First hole band in a continuum model of MoTe₂/WSe₂ at 0°

Take a moiré period of 5.0 nm and a mass of 0.6 mₑ, rounded so that a wave p = (h, j), in reciprocal vectors 60° apart, costs 134|p|² = 134(h² + hj + j²) meV. Summing over g = (1, 0), (−1, 1), (0, −1), and with illustrative couplings, one valley's holes see −10 Σ cos(g·r + 140°). K is (1/3, 1/3). With bands E₁(k) ≤ E₂(k) ≤ …, bound the first one's width W and the gap Δ = min E₂ − max E₁.

Bounds not marked as approximate are rounded outwards (lower ones down, upper ones up), scaled squared distances up and margins down. Percentages and bounds on W and Δ come from the printed numbers.

The potential is at least −28.2, so H ≥ 134|p|² − 28.2. Using that on the waves beyond a cutoff, in the Schur complement, gives a lower matrix to set against Ritz's. At Γ and ±K, combine each wave with its turns by 120°, which takes (1, 0) to (−1, 1), and by 240°, weighted by 1, ωᵐ and ω²ᵐ, with ω = exp(2πi/3). H conserves this rotation index m, and the waves with |p|² ≤ 1/3 give these small matrices:

k | m | diagonal entry | lowest level ≤ | with more waves
Γ | 0 | 0 | 0 | [−1.2, −1.1]
Γ | 1 | – | – | [128.7, 128.8]
Γ | 2 | – | – | [128.7, 128.8]
K | 0 | 134/3 − 10 cos 140° ≈ 52.33 | 52.4 | [51.6, 51.7]
K | 1 | 134/3 − 10 cos 260° ≈ 46.403 | 46.5 | [46.1, 46.2]
K | 2 | 134/3 − 10 cos 20° ≈ 35.27 | 35.3 | [34.4, 34.5]

Time reversal gives −K the levels of K, with m = 1 and 2 exchanged. In the whole zone |k| ≤ 1/√3, and one lower matrix serves for all levels below 126 if the omitted waves lie higher:

waves | omitted waves at least | upper − lower for E₁ and E₂ at the corners
13 | 134(√4 − 1/√3)² − 28.2 ≈ 243 | up to about 0.24
19 | 134(√7 − 1/√3)² − 28.2 ≈ 545 | up to about 0.00036

The symmetry k → −k, the rotations and a mirror with complex conjugation leave 1/12 of the zone, a triangle with corners Γ = (0, 0), M = (1/2, 0) and K = (1/3, 1/3). Cut it into cells, and let μ ≤ E₁ be the lower matrix's least eigenvalue. For any point c, μ − 134|k − c|² is concave in k, so its least value at the corners bounds the whole cell. With rounded entries, four triangles give E₁ ≥ −1.4:

corners | μ there | c | 134 × squared distance to c | least difference
Γ, (1/4, 0), (1/12, 1/12) | −1.2, 7.0, 1.5 | Γ | 0, 8.4, 2.8 | −1.4
(1/12, 1/12), (1/4, 0), (1/6, 1/6) | 1.5, 7.0, 9.7 | (1/12, 1/12) | 0, 2.8, 2.8 | 1.5
(1/6, 1/6), M, K | 9.7, 27.0, 34.4 | (1/6, 1/6) | 0, 11.2, 11.2 | 9.7
(1/4, 0), M, (1/6, 1/6) | 7.0, 27.0, 9.7 | (1/4, 0) | 0, 8.4, 2.8 | 6.9

From above, freeze each cell's lowest state at its centre. Its energy is convex in k, so the corners prove E₁ ≤ 40.1:

corners | frozen state's energy there
Γ, M, (1/6, 1/6) | −0.8, 31.7, 9.8
(1/6, 1/6), (1/3, 1/12), (1/4, 1/4) | 9.9, 17.8, 23.1
(1/4, 1/4), (1/3, 1/12), K | 23.1, 18.4, 40.1
(1/3, 1/12), M, K | 19.7, 28.9, 39.2

E₂ is bounded from below like E₁, after adding to the lower matrix a large multiple of the projector on the centre's lowest state, which has rank one. Conversely, E₁ ≤ −1.1598 at Γ, E₁ ≥ 34.4560 at K and E₂ ≤ 37.8082 at M, so Δ ≤ 3.3522 and W ≥ 35.6158. The slack is the distance to that, as a share of it. Now bisect the worst cell repeatedly, each half keeping its parent's bound if that is better. Here the corner values and distances aren't rounded.

triangles, at most | min E₁ ≥ | max E₁ ≤ | min E₂ ≥ | W ≤ | slack | time
4 | −1.2 | 40.1 | 34.0 | 41.3 | 16% | 62 ms
16 | −1.17 | 34.79 | 37.44 | 35.96 | 0.97% | 0.2 s
64 | −1.1610 | 34.4563 | 37.8079 | 35.6173 | 0.0042% | 0.8 s

So 35.6158 ≤ W ≤ 35.6173 and 3.3516 ≤ Δ ≤ 3.3522 meV. The band is isolated, with Δ/W ≥ 0.094, and has m = 0, 2 and 1 at Γ, K and −K.

As the amplitude varies from its 10 meV, these are the lowest state's m and the least margin by which it lies below the next:

amplitude | Γ | K | −K
2 | 0, by 132 | 2, by 2.2 | 1, by 2.2
6 | 0, by 128 | 2, by 6.9 | 1, by 6.9
20 | 0, by 121 | 2, by 24 | 1, by 24
60 | 0, by 137 | 2, by 80 | 1, by 80